Ising model on the hexagonal lattice of chains, with J₁, J₂ and Y

The infinite hexagonal lattice of chains consists of the integer points (x, y, z), with metric R² = 3x² + 3xy + 3y² + 2z². Each site has a spin σ = ±1, and H = Σ J σᵢσⱼ + Σ Y σᵢσⱼσₖσₗ, counting each pair once, with couplings labelled by symmetry class. Y acts on every image of the rectangle (0,0,0), (1,0,0), (0,0,1), (1,0,1) (3 per site).

class | R² | example | pairs per site
1 | 2 | (0,0,0) to (0,0,1) | 1
2 | 3 | (0,0,0) to (1,0,0) | 3

Bound the ground-state energy per site, E₀, for (J₁, J₂, Y) = (−3, 1, 1), (3, 2, 1) and (5, −1, 3).

With spatial averages C = ⟨σᵢσⱼ⟩ and U = ⟨σᵢσⱼσₖσₗ⟩, the energy per site is E = J₁C₁ + 3J₂C₂ + 3YU. An inequality that holds in every state of a small cluster can be averaged over all the cluster's symmetry images. That makes it a linear constraint on these moments in any configuration, periodic or not. Below, a, b, c, … are the values on a cluster's sites, in order, and brackets give the classes of their pairs. Each step adds a constraint that the last optimum violates, and minimizes E again. The steps were picked from a wider search, with the final certificate known.

For (−3, 1, 1), E = −3C₁ + 3C₂ + 3U. Term by term, E ≥ −9 at the moments (C₁, C₂, U) = (1, −1, −1).
On the equilateral triangle a (0,0,0), b (1,0,0), c (0,1,0) [all pairs in class 2], ⟨(a+b+c)²⟩ = 3 + 6C₂ ≥ 1, as the sum is odd, so L₁ = 1 + 3C₂ ≥ 0. It was −2 at the last optimum; now linear programming gives E ≥ −7 at (1, −1/3, −1).
On the rectangle a (0,0,0), b (1,0,0), c (0,0,1), d (1,0,1), add these lines, whose means follow the arrows:
  −(ac + bd) → −2C₁
  abcd → U
Over 2⁴ states the least sum is −1, so L₂ = 1 − 2C₁ + U ≥ 0. It was −2; now E ≥ −4 at (0, −1/3, −1).
On the sites of L₂, add:
  ab + cd → 2C₂
  abcd → U
Over 2⁴ states the least sum is −1, so L₃ = 1 + 2C₂ + U ≥ 0. It was −2/3; now E ≥ −3 at (1/3, −1/3, −1/3).
The certificate is E + 3 = (3/2)L₂ + (3/2)L₃, in which no term is negative. From above, a search of periodic cells suggests σ = −1 only where 2x − 2y + 3z ≡ 0, 1, 3 mod 6 (6-site cell). Per cell 2 of 6 and 12 of 18 pairs are antiparallel, which matches the optimum, so E₀ = −3.
Relative to the ordering energy (a uniformly random configuration’s energy minus this one’s), 3, the gap went 200%, 133%, 33%, 0, and dropping one constraint reopens it to 100% (L₂) or 33% (L₃). For general couplings the multipliers are (3J₂ − J₁ − 6Y)/3 on L₁, −J₁/2 on L₂ and (J₁ + 6Y)/2 on L₃. Varying Y alone, the proof holds for 1/2 ≤ Y ≤ 1. Below 1/2 the structure is beaten by σ = −1 only where y ≡ 0 mod 2 (2-site cell), with moments (1, −1/3, 1).

For (3, 2, 1), E = 3C₁ + 6C₂ + 3U. With L₁ to L₃, E ≥ −6 at (−1, −1/3, −1/3).
On the sites of L₂, add:
  ac + bd → 2C₁
  abcd → U
Over 2⁴ states the least sum is −1, so L₄ = 1 + 2C₁ + U ≥ 0. It was −4/3; now E ≥ −4 at (−1/3, −1/3, −1/3).
The certificate is E + 4 = L₁ + (3/2)L₃ + (3/2)L₄. Take σ = +1 only where x − y − z ≡ 0 mod 3 (3-site cell). Per cell 2 of 3 and 6 of 9 pairs are antiparallel, which matches the optimum, so E₀ = −4.
Relative to the ordering energy, 4, the gap went 50%, 0, and dropping one constraint reopens it to 50% (L₁), 25% (L₃) or 50% (L₄). As C₁ = −1/3 + (1/3)L₁ − (1/2)L₃ + (1/2)L₄, any configuration within ε of E₀ has −1/3 − (1/3)ε ≤ C₁ ≤ −1/3 + (1/3)ε.

For (5, −1, 3), E = 5C₁ − 3C₂ + 9U. With L₁ to L₄, E ≥ −12 at (0, 1, −1).
On the sites of L₂, add:
  −(ab + cd) → −2C₂
  abcd → U
Over 2⁴ states the least sum is −1, so L₅ = 1 − 2C₂ + U ≥ 0. It was −2; now E ≥ −9 at (0, 0, −1).
On a (0,0,0), b (1,0,0), c (0,1,0), d (0,0,1), e (1,0,1), f (0,1,1), add:
  abde + acdf + bcef → 3U
Over 2⁶ states the least sum is −1, so L₆ = 1 + 3U ≥ 0. It was −2; now E ≥ −17/3 at (−1/3, 1/3, −1/3).
The certificate is E + 17/3 = (5/2)L₄ + (3/2)L₅ + (5/3)L₆. Take σ = +1 only where 2x − 2y + 3z ≡ 0, 2 mod 6 (6-site cell). Per cell 4 of 6 and 6 of 18 pairs are antiparallel, which matches the optimum, so E₀ = −17/3.
Relative to the ordering energy, 17/3, the gap went 112%, 59%, 0, and dropping one constraint reopens it to 59% (L₄), 35% (L₅) or 59% (L₆). The simpler choice of σ = +1 only where x − y − z ≡ 0 mod 3 (3-site cell) has moments (−1/3, −1/3, −1/3), so the certificate's nonzero term is L₅ = 4/3, and it lies (3/2)·(4/3) = 2 above the lower bound.

The searches whose results were kept took 0.6 s.